Rydberg blockade on a 27-site patch of the triangular lattice, at detuning Δ = 0.5

27 atoms sit on a triangular grid of spacing 1 (dots are empty):
 .   .   .   1   2
   3   4   5   6   .
 7   8   9  10  11
  12  13  14  15  16
17  18  19  20  21
  22  23  24  25   .
 .   .   .  26  27
A radius of 1.9 blockades 107 pairs. No such pair may be doubly excited. In units of half the Rabi frequency, H = −Σ σˣᵢ − Δk on the allowed configurations, where k counts excited atoms and Δ = 0.5. Bound the lowest energy E₀.

Bounds, including those on Hψ/ψ, ⟨k⟩ and the cliques' levels, are rounded outwards (lower ones down, upper ones up). Widths come from the printed bounds.

Keeping the blockade only inside the cliques {1,2,5,6}, {3,4,7,8}, {9,12,19}, {10,13,14,20}, {11,15,16,21}, {17,18,22,23}, {24,25,26,27} enlarges the space, which can only lower the energy. Each clique is then a superatom whose drive grows as √size, with lowest level −(0.5 + √(0.25 + 4×4))/2 > −2.266 and −(0.5 + √(0.25 + 4×3))/2 = −2, so E₀ ≥ −6×2.266 − 2 = −15.596.

Off-diagonal elements are ≤ 0, so E₀ ≥ min Hψ/ψ for any ψ > 0 (Barta). The N(k) configurations with k excitations leave at most F(k) atoms free to be excited. Take ψ = 0.58ᵏ. Then Hψ/ψ (last column) is lowest for an excited set that leaves the most free:
k | N | such a set | its free atoms | F | −k/0.58 − 0.5k − 0.58F ≥
0 | 1 | {} | {1…27} | 27 | −15.66
1 | 27 | {2} | {3,4,7,8,9,10,12…27} | 22 | −14.99
2 | 244 | {2,16} | {3,4,7,8,9,12,13,14,17,18,19,22…27} | 17 | −14.31
3 | 927 | {2,16,27} | {3,4,7,8,9,12,13,14,17,18,19,22,23} | 13 | −14.22
4 | 1515 | {1,3,13,22} | {11,15,16,21,24,25,26,27} | 8 | −13.54
5 | 995 | {1,7,9,11,22} | {20,24,25,26,27} | 5 | −14.03
6 | 213 | {1,7,9,11,20,27} | {18,22} | 2 | −14.51
7 | 8 | {1,7,9,11,18,20,27} | {} | 0 | −15.57
So this ψ gives E₀ ≥ −15.66. From above, ψ = 0.5ᵏ weights the rows by N×0.25ᵏ ≈ 1, 6.75, 15.3, 14.5, 5.92, 0.972, 0.0520, 0.000488. The unrounded weights give ⟨k⟩ ≥ 2.465, so E₀ ≤ −(0.5 + 2/0.5)⟨k⟩ ≤ −11.09.

Now let ψ be any function of k. Barta gives E₀ ≥ −14.07 if every ratio r(k) = ψ(k+1)/ψ(k) has F(k)r(k) ≤ 14.07 − 0.5k − k/r(k−1). Rounding each down:
  r(0) = 14.07/27 → 0.521
  r(1) = (14.07 − 0.5 − 1/0.521)/22 → 0.529
  r(2) = (14.07 − 1 − 2/0.529)/17 → 0.546
  r(3) = (14.07 − 1.5 − 3/0.546)/13 → 0.544
  r(4) = (14.07 − 2 − 4/0.544)/8 → 0.589
  r(5) = (14.07 − 2.5 − 5/0.589)/5 → 0.616
  r(6) = (14.07 − 3 − 6/0.616)/2 → 0.664
and finally 14.07 − 3.5 − 7/0.664 ≈ 0.028 ≥ 0. This is a tridiagonal eigenproblem with squared off-diagonals (k+1)F(k) = 27, 44, 51, 52, 40, 30, 14. Rayleigh's upper bound replaces F(k) by its mean (k+1)N(k+1)/N(k), giving 27, 2²×244/27 ≈ 36.1, 3²×927/244 ≈ 34.2, 4²×1515/927 ≈ 26.1, 5²×995/1515 ≈ 16.4, 6²×213/995 ≈ 7.71, 7²×8/213 ≈ 1.84.

Barta's and Rayleigh's bounds, each optimized separately, with parameters counted after symmetry and widths relative to the 8.0407 that driving provably gains below −3.5:
  ψ(k), from the two tridiagonal eigenvalues (7 parameters): [−14.0653, −11.1556], 36%
  a factor per excited atom (16 parameters): [−15.3486, −11.4329], 49%
  × a function of k (22 parameters, 0.1 s): [−13.4021, −11.4544], 24%
  × a factor per free atom (38 parameters, 0.3 s): [−12.0593, −11.5297], 6.6%
  × pair factors at distance 2 in the blockade graph (115 parameters, 6 s): [−11.7121, −11.5375], 2.2%
  eigenvector (all 3930 configurations): [−11.5408, −11.5407]

Elsewhere ψ(k) gives [−5.41, −4.89] at Δ = −4, [−12.46, −9.98] at Δ = 0, [−20.32, −16.20] at Δ = 2 and [−140.71, −140.09] at Δ = 20. For large Δ the ends approach −7Δ − 14/Δ and −7Δ − 1.84/Δ.